A one-particle bond with moving nuclei: (p, μ⁺, e⁻)

With rounded mass ratios and Coulomb forces alone, (p, μ⁺, e⁻) has masses 1800, 210 and 1 and charges 1, 1 and −1. In the 3D continuum (ħ = 1),
H = p₁²/3600 + p₂²/420 + p₃²/2 + 1/r₁₂ − 1/r₁₃ − 1/r₂₃.
E is the bottom of the spectrum at zero total momentum.

Final and intermediate bounds are rounded outwards (lower ones down, upper ones up) unless uncertified, with their coefficients and those of P rounded in the safe direction. The gap comes from the printed bounds.

1. Trial states. Any state's mean energy bounds E from above. With R = r₁₂, take ψ² = Rⁿ exp(−r₁₃ − r₂₃ − (b − 1)R). Integrating out particle 3 leaves R the weight (3 + 3R + R²)Rⁿ⁺²e^(−bR), and a factor 1/r₁₃ replaces the bracket by 3 + 3R. Below, the integrals are in units of n!/bⁿ⁺¹. By parts, ψ = e^(−F) has ⟨pᵢ²⟩ = ⟨∇ᵢ²F⟩/2. With ⟨1/r₂₃⟩ = ⟨1/r₁₃⟩, that gives ⟨p₃²⟩ = ⟨1/r₁₃⟩ and ⟨p₁²⟩ = ⟨p₂²⟩ = ⟨2/r₁₃ + 2(b − 1)/R − n/R²⟩/4. The kinetic energy is T = (25267/50400)⟨1/r₁₃⟩ + (2(b − 1)⟨1/R⟩ − n⟨1/R²⟩)/(100800/67), and the net attraction is V = 2⟨1/r₁₃⟩ − ⟨1/R⟩. The best dilation gives −V²/(4T). A scan up to n = 24 suggests the last of these:
n = 0, b = 1.1: the norm is 6/1.1² + 18/1.1³ + 24/1.1⁴ ≈ 34.87467, and ⟨1/r₁₃⟩ ≈ (6/1.1² + 18/1.1³)/34.87467 ≈ 0.529965 and ⟨1/R⟩ ≈ (3/1.1 + 6/1.1² + 6/1.1³)/34.87467 ≈ 0.349647.
So T ≤ 0.26574, V ≥ 0.71028 and E ≤ −0.71028²/(4·0.26574) ≤ −0.4746.
n = 8, b = 4.3: the norm is 270/4.3² + 2970/4.3³ + 11880/4.3⁴ ≈ 86.70671, and ⟨1/r₁₃⟩ ≈ (270/4.3² + 2970/4.3³)/86.70671 ≈ 0.599235, ⟨1/R⟩ ≈ (27/4.3 + 270/4.3² + 990/4.3³)/86.70671 ≈ 0.384437 and ⟨1/R²⟩ ≈ (3 + 27/4.3 + 90/4.3²)/86.70671 ≈ 0.163154.
So T ≤ 0.30124, V ≥ 0.81403 and E ≤ −0.81403²/(4·0.30124) ≤ −0.5499.
n = 24, b = 10.6: the norm is 1950/10.6² + 52650/10.6³ + 491400/10.6⁴ ≈ 100.484, and ⟨1/r₁₃⟩ ≈ (1950/10.6² + 52650/10.6³)/100.484 ≈ 0.61264, ⟨1/R⟩ ≈ (75/10.6 + 1950/10.6² + 17550/10.6³)/100.484 ≈ 0.38977 and ⟨1/R²⟩ ≈ (3 + 75/10.6 + 650/10.6²)/100.484 ≈ 0.15784.
So T ≤ 0.30960, V ≥ 0.83551 and E ≤ −0.83551²/(4·0.30960) ≤ −0.5636.

2. Fixed nuclei, from below. Dropping p₁² and p₂² can only lower E (Brattsev and Epstein). With r₁ and r₂ for r₁₃ and r₂₃, E is at least the least value of ε + 1/R, where ε is the lowest level of h = −∇²/2 − 1/r₁ − 1/r₂ with centres R apart. Put ξ = (r₁ + r₂)/R, η = (r₂ − r₁)/R, x = η² and ψ = (ξ + c)^σ·e^(−pξ)P(x), with σ = 2R/(2p) − 1. Then hψ/ψ + 2p²/R² = (GP/P − f)/(2r₁r₂), where y = 1/(ξ + c),
f = σ[2pc + σ + 1 − 2(p(c² − 1) + cσ)y + (σ − 1)(c² − 1)y²] and GP = (1 − x)(p²P − 2P′ − 4xP″) + 4xP′.
By Barta's inequality, P > 0 and GP ≥ P·max f prove that h is at least −2p²/R². P comes from the power series, and a polynomial is nonnegative on [0, 1] if its coefficients' running sums are.
R = 1.4, p = 1.14: σ = 2.8/2.28 − 1 ≈ 0.22807, and c = 0.9 gives f ≤ 0.749 + 0.006y + 0.034y² ≤ 0.762 for 0 < y ≤ 1/1.9. P = 1 + 0.26x has GP − 0.762P = 0.0176 + 0.400176x − 0.337896x² ≥ 0. So R²ε ≥ −2.5992.
R = 3.8, p = 2.43: σ = 7.6/4.86 − 1 ≈ 0.56379, and c = 0.895 gives f ≤ 3.334 − 0.023y + 0.049y² ≤ 3.336 for 0 < y ≤ 1/1.895. P = 1 + 1.284x + 0.424x² + 0.066x³ has GP − 3.336P = 0.0009 + 0.0095676x + 0.007322x² + 0.4378698x³ − 0.3897234x⁴ ≥ 0. So R²ε ≥ −11.8098.
R = 7.7, p = 4.36: σ = 15.4/8.72 − 1 ≈ 0.76606, and c = 0.9 gives f ≤ 7.365 + 0.213y + 0.035y² ≤ 7.487 for 0 < y ≤ 1/1.9. P = 1 + 5.76x + 6.82x² + 3.51x³ + 1.04x⁴ has GP − 7.487P = 0.0026 + 0.080576x + 0.188836x² − 0.021146x³ + 20.139808x⁴ − 19.769984x⁵ ≥ 0. So R²ε ≥ −38.0192.

3. Between those distances. R²ε is concave, since in units of R the operator R²h is linear in R. So it lies above its chords, and for U = ε + 1/R:
R ≤ 0.73: the united atom gives R²ε ≥ −2R², and U ≥ −0.631.
0.73 to 1.4: R²ε ≥ 0.605 − 2.289R, so U ≥ 0.605/R² − 1.289/R ≥ −0.687, with the minimum at R ≈ 0.939.
1.4 to 3.8: R²ε ≥ 2.774 − 3.838R, so U ≥ 2.774/R² − 2.838/R ≥ −0.726, with the minimum at R ≈ 1.95.
3.8 to 7.7: R²ε ≥ 13.73 − 6.721R, so U ≥ 13.73/R² − 5.721/R ≥ −0.596, with the minimum at R ≈ 4.80.
R ≥ 7.7: ε rises with R (Lieb and Simon), so U ≥ −38.0192/7.7² ≥ −0.642.
So E ≥ −0.726.

Result: −0.726 ≤ E ≤ −0.5636. The gap is 28.8% of the trial state's total binding, 0.5636. The continuum starts with the atom of particles 1 and 3, at −(1800/1801)·1²/2 = −900/1801. So the system is bound by at least 0.0638, which the state with n = 0 fails to prove. The exact fixed-nucleus curve, which guided each R and p, would give −0.603 as the lower bound (uncertified).